Ground-state phase diagram of the Ising model on the hexagonal lattice of chains

The infinite hexagonal lattice of chains consists of the integer points (x, y, z), with metric R² = 3x² + 3xy + 3y² + 2z². Each site has a spin σ = ±1, and H = Σ J σᵢσⱼ + Σ Y σᵢσⱼσₖσₗ, counting each pair once, with couplings labelled by symmetry class. Y acts on every image of the rectangle (0,0,0), (1,0,0), (0,0,1), (1,0,1) (3 per site).

class | R² | example | pairs per site
1 | 2 | (0,0,0) to (0,0,1) | 1
2 | 3 | (0,0,0) to (1,0,0) | 3

Bound the ground-state energy per site, E₀, for all real J₁, J₂ and Y.

With spatial averages C = ⟨σᵢσⱼ⟩ and U = ⟨σᵢσⱼσₖσₗ⟩, the energy per site is E = J₁C₁ + 3J₂C₂ + 3YU. An inequality that holds in every state of a small cluster can be averaged over all the cluster's symmetry images. That makes it a linear constraint on these moments in any configuration, periodic or not. Below, a, b, c, … are the values on a cluster's sites, in order, and brackets give the classes of their pairs.

On the equilateral triangle a (0,0,0), b (1,0,0), c (0,1,0) [all pairs in class 2], ⟨(a+b+c)²⟩ = 3 + 6C₂ ≥ 1, as the sum is odd, so L₁ = 1 + 3C₂ ≥ 0.
On the rectangle a (0,0,0), b (1,0,0), c (0,0,1), d (1,0,1), add these lines, whose means follow the arrows:
  −(ac + bd) → −2C₁
  abcd → U
Over 2⁴ states the least sum is −1, so L₂ = 1 − 2C₁ + U ≥ 0.
On the sites of L₂, add:
  −(ab + cd) → −2C₂
  abcd → U
Over 2⁴ states the least sum is −1, so L₃ = 1 − 2C₂ + U ≥ 0.
On the sites of L₂, add:
  ac + bd → 2C₁
  abcd → U
Over 2⁴ states the least sum is −1, so L₄ = 1 + 2C₁ + U ≥ 0.
On a (0,0,0), b (1,0,0), c (0,1,0), d (0,0,1), e (1,0,1), f (0,1,1), add:
  abde + acdf + bcef → 3U
Over 2⁶ states the least sum is −1, so L₅ = 1 + 3U ≥ 0.

These, with the obvious 1 − U ≥ 0, enclose a polytope with 8 vertices. As E is linear, its least value at a vertex bounds E₀ from below.

vertex | k with Lₖ = 0 | C₁ | C₂ | U | E
I | 2, 3 | 1 | 1 | 1 | J₁ + 3J₂ + 3Y
II | 1, 2 | 1 | −1/3 | 1 | J₁ − J₂ + 3Y
III | 3, 4 | −1 | 1 | 1 | 3J₂ + 3Y − J₁
IV | 1, 4 | −1 | −1/3 | 1 | 3Y − J₁ − J₂
V | 1, 4, 5 | −1/3 | −1/3 | −1/3 | (−J₁ − 3J₂ − 3Y)/3
VI | 2, 3, 5 | 1/3 | 1/3 | −1/3 | (J₁ + 3J₂ − 3Y)/3
VII | 1, 2, 5 | 1/3 | −1/3 | −1/3 | (J₁ − 3J₂ − 3Y)/3
VIII | 3, 4, 5 | −1/3 | 1/3 | −1/3 | (3J₂ − J₁ − 3Y)/3

Periodic structures realize these:
I: σ = +1 everywhere.
II: σ = −1 only where y ≡ 0 mod 2 (2-site cell).
III: σ = −1 only where z ≡ 0 mod 2 (2-site cell).
IV: σ = −1 only where y + z ≡ 0 mod 2 (2-site cell).
V: σ = +1 only where x − y − z ≡ 0 mod 3 (3-site cell).
VI: σ = −1 only where 2x − 2y + 3z ≡ 0 mod 6 (6-site cell).
VII: σ = −1 only where 2x − 2y + 3z ≡ 0, 1, 4 mod 6 (6-site cell).
VIII: σ = +1 only where 2x − 2y + 3z ≡ 0, 2 mod 6 (6-site cell).

As all 8 are realized, the bound is always exact. A realized vertex is a ground state wherever no adjacent vertex (in brackets) is lower, for example:
II: J₂ ≥ 0 (I), J₁ ≤ 0 (IV), J₁ + 6Y ≤ 0 (VII).
III: J₁ ≥ 0 (I), J₂ ≤ 0 (IV), J₁ ≥ 3J₂ + 6Y (VIII).
IV: J₁ ≥ 0 (II), J₂ ≥ 0 (III), J₁ ≥ 6Y (V).
V: 6Y ≥ J₁ (IV), J₁ ≥ 0 (VII), J₂ ≥ 0 (VIII).
VI: J₁ + 3J₂ + 6Y ≥ 0 (I), J₂ ≤ 0 (VII), J₁ ≤ 0 (VIII).
VII: J₁ + 6Y ≥ 0 (II), J₁ ≤ 0 (V), J₂ ≥ 0 (VI).
VIII: 3J₂ + 6Y ≥ J₁ (III), J₂ ≤ 0 (V), J₁ ≥ 0 (VI).

The last table starts from the box in which each moment has its own range, and admits the Lₖ by cluster size. It counts the region's vertices and those that a structure realizes. The searches whose results were kept took 1 s.

inequalities | vertices | realized | relative volume
none | 8 | 2 | 4.26
up to 3 sites | 8 | 4 | 2.84
up to 4 sites | 6 | 4 | 1.07
up to 6 sites | 8 | 8 | 1.00